Certified correlations of a spin-(½, 1, ½) Heisenberg strip with three sites and seven squares per cell

Each cell n ∈ ℤ has spins aₙ, bₙ and cₙ of lengths ½, 1 and ½ (ħ = 1), and

H = Σₙ [aₙ·bₙ + bₙ·cₙ₊₁ + aₙ·cₙ + aₙ·aₙ₊₁ + cₙ·cₙ₊₁ + cₙ·aₙ₊₂].

Bound the mean of O = aₙ·cₙ, averaged over n, in every ground state, and then other correlations.

Bounds are rounded outwards (lower ones down, upper ones up). Widths come from the printed bounds.

The spectrum of O runs from −0.75 to 0.25. A matrix-product state of bond dimension χ = 48 has energy at most U = −2.5807 per cell. A ground state of H is a trial state for H + tΣₙO, so if that operator's energy is at least L(t), then t⟨O⟩ ≥ L(t) − U.

For t = 2, that operator is the sum of the translates of

K = a₃·b₃ + b₂·c₃ + 0.25 a₂·c₂ + 2.75 a₃·c₃ + a₂·a₃ + c₂·c₃ + c₁·a₃.

The lowest sectors of K begin at −3.630 for total spin ½, −3.473 for 3/2 and −3.142 for 5/2. So ⟨O⟩ ≥ (−3.630 + 2.5807)/2 ≥ −0.525.

For t = −2, take

K = 0.2 a₂·b₂ + 0.8 a₃·b₃ + b₂·c₃ − 0.5 a₂·c₂ − 0.5 a₃·c₃ + a₂·a₃ + 0.2 c₁·c₂ + 0.8 c₂·c₃ + c₁·a₃.

The lowest sectors of K begin at −2.600 for total spin ½, −2.581 for 3/2 and −2.566 for 5/2. So ⟨O⟩ ≤ (−2.600 + 2.5807)/(−2) ≤ 0.010.

Averaged over translations, any state's density matrix on the consecutive sites b₁, c₁, a₂, b₂, c₂, a₃, b₃, c₃, a₄ (written b₁…a₄) has equal marginals on its first and last six spins. Minimizing the energy over all such matrices, at round values of t picked with hindsight from the optimization below, gives:

t | L(t) | ⟨O⟩
−2 | −2.335 | ≤ −0.122
−1 | −2.451 | ≤ −0.129
−0.5 | −2.551 | ≤ −0.059
1 | −3.007 | ≥ −0.427
2 | −3.424 | ≥ −0.422
5 | −5.097 | ≥ −0.504

With t optimized for each side, and shown rounded, the interval closes as follows. Each row rests on separate certificates, which are not printed. Widths are fractions of the operator's spectral range.

best cluster tried of each length, by L(0) | L(0) | best t (lower, upper) | ⟨O⟩ | width | time
b₁…a₃ | −3.168 | 3.86, −4.05 | −0.633 to 0.109 | 74% | 0.2 s
c₁…c₃ | −2.894 | 2.9, −2.43 | −0.505 to −0.030 | 48% | 0.2 s
b₁…c₃ | −2.781 | 2.1, −1.9 | −0.462 to −0.061 | 40% | 0.5 s
b₁…a₄ | −2.679 | 1.47, −1.33 | −0.416 to −0.136 | 28% | 2 s

Without any U, b₁…a₄ allows −0.75 to 0.25; with U = −1.99999 (χ = 1), −0.619 to 0.113; with U = −2.257 (χ = 2), −0.554 to 0.026; with U = −2.493 (χ = 4), −0.466 to −0.080; with U = −2.558 (χ = 8), −0.431 to −0.120.

The same method bounds other means. The last two columns, from the density matrix that gives L(0) and from the trial state, are uncertified.

operator | spectral range | proved on b₁…a₄ | width | at L(0) | trial state
aₙ·bₙ | 1.5 | −0.939 to −0.565 | 25% | −0.789 | −0.762
bₙ·cₙ₊₁ | 1.5 | −0.939 to −0.565 | 25% | −0.789 | −0.762
aₙ·cₙ | 1 | −0.416 to −0.136 | 28% | −0.280 | −0.280
aₙ·aₙ₊₁ | 1 | −0.389 to −0.122 | 27% | −0.274 | −0.267
cₙ·aₙ₊₂ | 1 | −0.410 to −0.125 | 29% | −0.272 | −0.244
bₙ·cₙ | 1.5 | 0.291 to 0.5 | 14% | 0.449 | 0.441
cₙ·aₙ₊₁ | 1 | 0.087 to 0.247 | 16% | 0.199 | 0.199
cₙ·bₙ₊₁ | 1.5 | −0.651 to −0.142 | 34% | −0.418 | −0.389
bₙ·bₙ₊₁ | 3 | −1.318 to −0.543 | 26% | −1.099 | −0.968

These averages over n have consequences. The spins aₙ and bₙ are entangled for at least some n, as −0.565 < −0.5, the limit for separable states. The spins bₙ and cₙ₊₁ are entangled for at least some n, as −0.565 < −0.5.